The lowest energy per electron in the attractive Hubbard model on a two-dimensional net with triangles and two sites per cell

Spin-½ electrons move on an infinite two-dimensional lattice with sites A and B in each cell. Each cell's bonds, with the far end's cell offset in brackets, are of three types:
  α: A–B
  β: A–A(1,0), B–B(1,1)
  γ: B–A(1,0), A–B(1,1)
Each site has five bonds.

  H = −Σ_bonds t T_ij + Σ_sites U d_i,

with T_ij = Σ_σ (c†_iσ c_jσ + h.c.), n_i = n_i↑ + n_i↓ and d_i = n_i↑ n_i↓. Here t = 1 and U = −2. What is the least x = x_c for which H + xN ≥ 0 at every electron number N? Then −x_c is the infimum of the energy per electron.

Bounds are rounded outwards (lower ones down, upper ones up), and Lanczos's values of Δ up. Percentages come from the printed bounds.

A lower bound on x_c. A pair of energy Δ shows that x_c ≥ −Δ/2. At wave vector k the one-electron levels solve ε² + (2 cos k₁ + 2 cos(k₁ + k₂))ε − 3 − 2 cos k₁ + 2 cos k₂ − 2 cos(k₁ + k₂) = 0. Apply c†_A↑ c†_A↓ + c†_B↑ c†_B↓, summed over the cells R with phase exp(ik·R) at k = (0, 0), to the empty lattice. Lanczos's recursion from this state has the diagonal elements −2, −2.4, −263/105, ≈−1.5967, ≈−2.2705 and squared couplings 20, 13.44, 8795/441, ≈14.218. Numbers marked ≈ are rounded from exact fractions, which the later steps use. Two vectors give Δ = −2.2 − √(0.04 + 20) ≤ −6.6766, and further ones −8.0902, −8.9237 and −9.2812.
A larger basis has every configuration, up to translation, that H reaches in a few steps from a pair within one site. With 138 of them, the lowest Δ is about −9.386 at k = (0, 0), −8.560 at (0, π/2), −7.177 at (0, π), −8.020 at (2π/3, −2π/3), −7.031 at (2π/3, 2π/3), −4.818 at (π, 0) and −6.428 at (π, π/2). At k = (0, 0) the proved bounds are:
steps | configurations | x_c is at least
1 | 12 | 3.3589
2 | 38 | 4.1333
3 | 80 | 4.5112
4 | 138 | 4.6930
6 | 302 | 4.8487
9 | 668 | 4.9283
10 | 822 | 4.9412
One electron at k = (0, 0) has energy at most −5.0000, so x_c ≥ 5, which is better.

An upper bound. Spread the terms of one cell of H + xN over equivalent places in a cluster operator h, or in several (I, II, …). The whole is then a positive sum of symmetric copies of these, so if the empty state is lowest in each, it is an exact ground state. The table has the least x for which this was proved, with each type of term's total shared equally and with the shares optimized. In equal sharing, each of several clusters counts once for every symmetric copy that it has per cell. All sites are equivalent. Sites are named by position, so B10 is site B of cell (1,0).
row | sites | bonds | equal weights | optimized | excess over 5 | seconds
(a) | A00 B00; A00 B11; A00 A10 | 1α; 1γ; 1β | 5.525 | 5.525 | 11% | <0.1
(b) | A00 B00 A10 | 1α 1β 1γ | 5.433 | 5.365 | 7.3% | <0.1
(c) | A00 B00 A10 B11 | 1α 2β 2γ | 5.419 | 5.281 | 5.6% | <0.1
(d) | A00 B00 A10 B11 A21 | 1α 2β 3γ | 5.980 | 5.230 | 4.6% | 0.1
(e) | A00 A11 B11 A21 B22 | 1α 2β 3γ | 6.051 | 5.229 | 4.6% | 0.1
(f) | A00 B00 A10 B11 A21 B21 | 2α 2β 4γ | 5.810 | 5.198 | 4.0% | 0.2
(g) | A00 B00 A10 B10 A20 B21 | 2α 3β 3γ | 5.788 | 5.193 | 3.9% | 0.3
(h) | A00 B00 A10 B10 B11 A21 B21 | 3α 3β 4γ | 5.539 | 5.171 | 3.4% | 1
(i) | A00 B00 B01 A11 B11 A21 B22 | 2α 3β 4γ | 6.162 | 5.168 | 3.4% | 1

Row (a), with sites numbered from 1 as listed, has bonds α 12 in I, γ 12 in II and β 12 in III. At x = 5.53, take
  h on I = −T_12 − 0.8(d_1 + d_2)/2 + 2.212(n_1 + n_2)/2.
  h on II = −2 T_12 − 1.6(d_1 + d_2)/2 + 4.424(n_1 + n_2)/2.
  h on III = −2 T_12 − 1.6(d_1 + d_2)/2 + 4.424(n_1 + n_2)/2.
With 1, 2, … electrons the lowest levels are all positive: about 0.11, 0.002, 1.92, 3.62 on I; 0.21, 0.004, 3.84, 7.25 on II; 0.21, 0.004, 3.84, 7.25 on III. So x_c ≤ 5.53. The table's 5.525 has a separate certificate, not shown, with less rounded coefficients.

Row (b) has bonds α 12, β 13, γ 23. At x = 5.37, take
  h = −T_12 − 2 T_13 − 2 T_23 − 1.054 d_1 − 1.055 d_2 − 1.891 d_3 + 3.149 n_1 + 3.15 n_2 + 4.441 n_3.
The levels are all positive: about 0.24, 0.008, 3.80, 7.06, 12.74, 17.48. So x_c ≤ 5.37. The table's 5.365 has a separate certificate.

Row (d) has bonds α 12, β 13 24, γ 14 23 45. At x = 5.24, take
  h = −T_12 − 0.916 T_13 − 1.084 T_24 − 0.99 T_14 − 0.833 T_23 − 0.177 T_45 − 1.311 d_1 − 1.314 d_2 − 0.657 d_3 − 0.927 d_4 + 0.209 d_5 + 3.114 n_1 + 3.126 n_2 + 1.815 n_3 + 2.375 n_4 + 0.05 n_5.
The levels are all positive: about 0.004, 0.008, 0.11, 0.37, 2.23, 3.71, 7.32, 10.31, 13.94, 16.96. So x_c ≤ 5.24. The table's 5.230 has a separate certificate.

Row (f) has bonds α 12 56, β 13 24, γ 14 23 36 45. At x = 5.2, take
  h = −1.125 T_12 + 0.125 T_56 − 2(T_13 + T_24)/2 − 1.225(T_14 + T_23)/2 − 0.775(T_36 + T_45)/2 − 2.371(d_1 + d_2)/2 − 1.689(d_3 + d_4)/2 + 0.06(d_5 + d_6)/2 + 5.801(n_1 + n_2)/2 + 4.198(n_3 + n_4)/2 + 0.401(n_5 + n_6)/2.
The levels are all positive: about 0.003, 0.002, 0.004, 0.02, 0.51, 0.97, 2.85, 4.38, 7.50, 10.28, 13.87, 16.80. So x_c ≤ 5.2. The table's 5.198 has a separate certificate.

Row (i) is best, and equal weights reach only 5.419. Result: 5 ≤ x_c ≤ 5.168. So no larger complex can lie more than 0.168 per electron below the best of the trial states. The upper bound comes from row (i), by a separate certificate that is not shown.